Casimir bounds for spins 3/2 on a ring of 3 linked tetrahedra

All 12 sites have spin s = 3/2. H = Σ J Sᵢ·Sⱼ over 21 bonds:
J = 1 on the path 1–2–…–12, 1–3, 1–4, 1–12, 2–4, 5–7, 5–8, 6–8, 9–11, 9–12, 10–12
Bound E₀, the lowest of its 1.7×10⁷ energies, by splitting H into solvable pieces.

Bounds are rounded outwards (lower ones down, upper ones up). Gaps, the slack and its shares come from the printed numbers.

If H is a sum of pieces, E₀ is at least the sum of their lowest eigenvalues. S(A) sums the spins on the sites A, so S(A)² = Σ s(s+1) + 2Σ Sᵢ·Sⱼ. Two such spins of sizes a and b, coupled to c (written a ⊗ b → c), have S(A)·S(B) = [c(c+1) − a(a+1) − b(b+1)]/2. Images are under the 48 symmetries generated by (6 7), (10 11), (2 3), (1 4)(5 12)(6 10)(7 11)(8 9) and (1 5 9)(2 6 10)(3 7 11)(4 8 12).

Minimizing each bond, E₀ ≥ −21×(3/2)×(3/2 + 1) = −78.75. That would need S₁·S(2,3,4,12) = −4×3.75 = −15, below its minimum −10.5.

A star is a site with some of its neighbours. A linear program shares the couplings among stars:
  0.5 S₁·S(2,3,4,12) ≥ −0.5×(3/2)×(6 + 1) = −5.25 [6 images]
  0.5 S₂·S(1,3,4) ≥ −0.5×(3/2)×(9/2 + 1) = −4.125 [6 images]
Pairs in several pieces get their full J: 2×0.5 = 1 on 1–2, 1–4, 1–12, 2–3 (and pairs equivalent by symmetry). So E₀ ≥ −6×5.25 − 6×4.125 = −56.25. No weights do better: ⟨Sᵢ·Sⱼ⟩ = −2.25 on 1–2, 1–3, 1–4, 2–4, 3–4, 5–6, 5–7, 5–8, 6–8, 7–8, 9–10, 9–11, 9–12, 10–12, 11–12; −3.75 on 1–12, 2–3, 4–5, 6–7, 8–9, 10–11 obeys all such inequalities at this energy. But it makes S(1,2,3,4)² = 15 + 2×(−5×2.25 − 3.75) = −15, below its minimum 0.

Adding triangles and tetrahedra:
  0.5 S(1,2,3,4)² ≥ 0; likewise S(5,6,7,8)² and S(9,10,11,12)²
  S₁·S₁₂ ≥ −(3/2)×(3/2 + 1) = −3.75; likewise S₄·S₅ and S₈·S₉
Subtract the squares' s(s+1) terms, 6×3.75 = 22.5. So E₀ ≥ −3×3.75 − 22.5 = −33.75. Bicliques such as S(1,2)·S(3,4) gain nothing.

S(A)², S(B)² and S(A)·S(B) commute, so mixed pieces are solvable too, bonded or not:
  (189/500) S₁·S(2,3,4,12) + (71/1000) S(2,3,4,12)² is least at 3/2 ⊗ 3 → 3/2: (189/500)×(−6) + (71/1000)×12 = −177/125 [6 images]
  −(27/500) S₁·S(9,10,11,12) + (21/500) S(9,10,11,12)² is least at 3/2 ⊗ 0 → 3/2: −(27/500)×0 + (21/500)×0 = 0 [6 images]
  −(11/125) S(1,12)·S(2,3,4) + (11/125) S(1,12)² + (11/1000) S(2,3,4)² is least at 2 ⊗ 9/2 → 13/2: −(11/125)×9 + (11/125)×6 + (11/1000)×(99/4) = 33/4000 [6 images]
  (189/500) S(1,4)·S(2,3) + (63/500) S(1,4)² + (63/250) S(2,3)² is least at 3 ⊗ 3 → 0: (189/500)×(−12) + (63/500)×12 + (63/250)×12 = 0 [3 images]
Pairs in several pieces get their full J: 2×189/500 + 71/500 + 2×21/250 + 11/500 − 11/125 = 1 on 1–2; 2×189/500 + 63/250 + 2×21/250 − 2×11/125 = 1 on 1–4; 71/500 − 27/500 − 11/125 = 0 on 1–5, 1–10; 2×189/500 + 2×22/125 − 2×27/500 = 1 on 1–12; 63/125 + 2×71/500 + 2×21/250 + 2×11/500 = 1 on 2–3 (and pairs equivalent by symmetry). Subtract the squares' s(s+1) terms, (3117/500)×(15/4) = 9351/400. So E₀ ≥ −6×177/125 + 6×33/4000 − 9351/400 = −3978/125.

Any state's mean energy bounds E₀ from above. A collinear state with 2, 3, 5, 6, 9, 12 down frustrates 1–4, 2–3, 5–6, 7–8, 9–12, 10–11 and gives −15×2.25 + 6×2.25 = −20.25. In a coupled state Sᵢ acts as gᵢS(A) (projection theorem), with g = 1 at first. Joining A to B adds the energy K times the product S(A)·S(B), where K = Σ J gᵢgⱼ over the bonds between them:
  Align S(1,9) to 3: g = 1/2.
  Align S(4,8) to 3: g = 1/2.
  S₁₀ with S₁₁, 3/2 ⊗ 3/2 → 0: product (0 − 3.75 − 3.75)/2 = −3.75, K = 1, energy −3.75.
  S₆ with S₇, 3/2 ⊗ 3/2 → 0: product (0 − 3.75 − 3.75)/2 = −3.75, K = 1, energy −3.75.
  S(1,9) with S₁₂, 3 ⊗ 3/2 → 3/2: product (3.75 − 12 − 3.75)/2 = −6, K = 2×1×(1/2) = 1, energy −6; g scales by (12 − 6)/3.75 = 8/5 and −3/5.
  S(4,8) with S₅, 3 ⊗ 3/2 → 3/2: product (3.75 − 12 − 3.75)/2 = −6, K = 2×1×(1/2) = 1, energy −6; g scales by (12 − 6)/3.75 = 8/5 and −3/5.
  S₂ with S₃, 3/2 ⊗ 3/2 → 0: product (0 − 3.75 − 3.75)/2 = −3.75, K = 1, energy −3.75.
  S(1,9,12) with S(4,5,8), 3/2 ⊗ 3/2 → 0: product (0 − 3.75 − 3.75)/2 = −3.75, K = 2×1×(4/5)×(4/5) = 1.28, energy −4.8.
So E₀ ≤ −3×3.75 − 2×6 − 4.8 = −28.05, with S = 0.

method | certified E₀ | relative gap to −28.642
21 bonds | ≥ −78.750 | 175%
+ 90 stars | ≥ −56.250 | 96.4%
+ 15 triangles and tetrahedra | ≥ −33.750 | 18%
+ 9 bicliques | ≥ −33.750 | 18%
21 pieces as above | ≥ −31.824 | 11%
best mixed pieces found on pairs, ≤ 6 connected sites, stars or bicliques (<0.1 s) | ≥ −31.812 | 11%
SDP, ⟨O†O⟩ ≥ 0 for O linear in the spins (9 moments, <0.1 s) | ≥ −33.751 | 18%
SDP, O quadratic (176 moments, 0.2 s) | ≥ −28.755 | 0.39%
collinear | ≤ −20.250 | 29%
coupled | ≤ −28.050 | 2.1%
matrix-product state (44 multiplets kept, S = 0, 2 s) | ≤ −28.642 | 0

Uncertified ⟨Sᵢ·Sⱼ⟩, averaged over images, in the matrix-product state (coupled state in brackets): 0.00 (0.00) on 1–2, −2.90 (−2.80) on 1–4, −2.90 (−2.80) on 1–12, −3.75 (−3.75) on 2–3. The last split's slack, −28.642 + 31.824 = 3.182, divides among its pieces by how far their means in that state (from unrounded correlations) exceed their minima:
piece | mean | minimum | share with images
−0.088 S(1,12)·S(2,3,4) + 0.088 S(1,12)² + 0.011 S(2,3,4)² | 0.267 | 33/4000 | 49%
−0.054 S₁·S(9,10,11,12) + 0.042 S(9,10,11,12)² | 0.118 | 0 | 22%
0.378 S(1,4)·S(2,3) + 0.126 S(1,4)² + 0.252 S(2,3)² | 0.215 | 0 | 20%
0.378 S₁·S(2,3,4,12) + 0.071 S(2,3,4,12)² | −1.370 | −1.416 | 9%